Pairing of 4 active spin-½ fermions in an evenly spaced ladder of 4-fold levels: quasi-spin bounds

The model keeps five levels at ε = 0, 1, 2, 3, 4 (in model units), with room for Ω = 2, 2, 2, 2, 2 time-reversed pairs. All 4 spin-½ fermions are paired (seniority 0). With p_j pairs in level j, and S₊ = Σ S_j₊ creating a pair in any state,
H = 2 p₂ + 4 p₃ + 6 p₄ + 8 p₅ − G S₊S₋, G = 0.6.
Bound the lowest energy E in this sector.

Bounds are rounded outwards (lower ones down, upper ones up), and the terms that go into them to the safe side. Gaps come from the printed numbers, unless stated otherwise.

The levels are quasi-spins 1, 1, 1, 1, 1, with S_j₊S_j₋ = p_j(Ω_j − p_j + 1). The Fermi sea p = (2, 0, 0, 0, 0) gives E ≤ 0 − 0.6·(2·1) = −1.2. The total quasi-spin is ≤ 5, so its Casimir gives S₊S₋ ≤ 2·9 = 18 and E ≥ 0 − 0.6·18 = −10.8. The state φ that attains 18 fills each level to 1/5, and has energy (1/5)·40 − 10.8 ≤ −2.80.

Schur complement. The state φ draws 2 of 10 places without replacement, so its energy variance is (2·8/9)·[240/10 − (40/10)²] ≤ 14.223. Orthogonal to φ the quasi-spin is ≤ 4, so S₊S₋ ≤ 1·8 and H ≥ 0 − 0.6·8 = −4.8. The lower root of (−2.8 − E)(−4.8 − E) = 14.223 gives E ≥ −7.71.

Cauchy–Schwarz. With weights w = 0.344, 0.241, 0.172, 0.134, 0.109 of sum 1, S₊S₋ ≤ Σ S_j₊S_j₋/w_j, so H ≥ Σ f_j(p_j) with convex f_j:
f₁ = −(0.6/0.344) p(3 − p), increments −3.49, 0
f₂ = 2 p − (0.6/0.241) p(3 − p), increments −2.98, 2.00
f₃ = 4 p − (0.6/0.172) p(3 − p), increments −2.98, 4.00
f₄ = 6 p − (0.6/0.134) p(3 − p), increments −2.96, 6.00
f₅ = 8 p − (0.6/0.109) p(3 − p), increments −3.01, 8.00
The 2 smallest increments end at −3.01 (next: −2.98) and give p = (1, 0, 0, 0, 1), so E ≥ −3.489 + 0 + 0 + 0 − 3.01 ≥ −6.50.

Two-level pieces. Write H as a sum of four pieces, each with one step of the spectrum and a share of G, so that E is at least the sum of their minima. With q pairs above level k, a piece is tridiagonal in q, for two quasi-spins that Perron–Frobenius makes maximal.
k | piece | quasi-spins | q | lowest ≥
1 | 2 q − 0.24 S₊S₋ | 1, 4 | 0 to 2 | −1.778
2 | 2 q − 0.21 S₊S₋ | 2, 3 | 0 to 2 | −2.207
3 | 2 q − 0.132 S₊S₋ | 3, 2 | 0 to 2 | −1.639
4 | 2 q − 0.018 S₊S₋ | 4, 1 | 0 to 2 | −0.257
Piece 1 has diagonal (−0.48, −0.4, 0.64) and off-diagonal −0.24·(4, √28). Shifted by 1.778, its pivots are 1.30, 0.668, 0.0036 > 0.
Piece 2 has diagonal (−1.26, −0.1, 1.9) and off-diagonal −0.21·(6, √40). Shifted by 2.207, its pivots are 0.947, 0.431, 0.0099 > 0.
Piece 3 has diagonal (−1.32, 0.68, 3.208) and off-diagonal −0.132·(√40, 6). Shifted by 1.639, its pivots are 0.319, 0.134, 0.17 > 0.
Summing all four, E ≥ −5.89.

Barta. No off-diagonal element of H is positive, so E is at least the least local energy Hψ/ψ of any ψ > 0. With the amplitude Π x_j^p_j on each placement of the 2 pairs, Hψ/ψ = Σ 2ε_j p_j − G[2 + (Σ p_j/x_j)(Σ (Ω_j − p_j) x_j)]. For x = 1, 0.619, 0.448, 0.351, 0.289, the five lowest of the 15 fillings p and the highest are
(0, 0, 0, 2, 0): 12 − 0.6·(2 + 5.6981·4.712) ≥ −5.310
(0, 0, 2, 0, 0): 8 − 0.6·(2 + 4.4643·4.518) ≥ −5.302
(2, 0, 0, 0, 0): 0 − 0.6·(2 + 2·3.414) ≥ −5.297
(0, 2, 0, 0, 0): 4 − 0.6·(2 + 3.2311·4.176) ≥ −5.296
(0, 0, 0, 0, 2): 16 − 0.6·(2 + 6.9205·4.836) ≥ −5.281
(1, 0, 0, 0, 1): 8 − 0.6·(2 + 4.4603·4.125) ≥ −4.240
So E ≥ −5.310.

The projected BCS state (S₁₊ + 0.63 S₂₊ + 0.44 S₃₊ + 0.34 S₄₊ + 0.27 S₅₊)²|0⟩/2! has a squared norm of about 5.12, the t² coefficient of (1 + t)² (1 + 0.3969 t)² (1 + 0.1936 t)² (1 + 0.1156 t)² (1 + 0.0729 t)². It has ⟨p⟩ ≈ 1.00, 0.490, 0.255, 0.156, 0.0993 and, from unrounded values, Σ 2ε_j⟨p_j⟩ ≤ 3.72747 and ⟨S₊S₋⟩ ≥ 14.61207, so E ≤ 3.72747 − 0.6·14.61207 ≤ −5.0397. Barta's least and greatest local energies Hψ/ψ for a converged ψ > 0 (15 components, 10 ms) give −5.0452 ≤ E ≤ −5.0451, with ⟨p⟩ ≈ 1.00, 0.488, 0.256, 0.153, 0.101. That upper bound is a gain of 3.8451 on the sea, of which this projected state misses 0.14%.

The column G = 0.6 gives the gap from each lower bound above to −5.0451, as a share of that gain. The other two use their own gains, and retuned, unrounded bounds.
method | G = 0.15 | G = 0.6 | G = 2.4 | time
Casimir | 1696% | 150% | 24% | <1 ms
Schur | 1867% | 69% | 0.82% | <1 ms
Cauchy–Schwarz | 2.0% | 38% | 16% | 30 ms
two-level pieces | 158% | 22% | 1.1% | 70 ms
Barta | 70% | 6.9% | 0.24% | 20 ms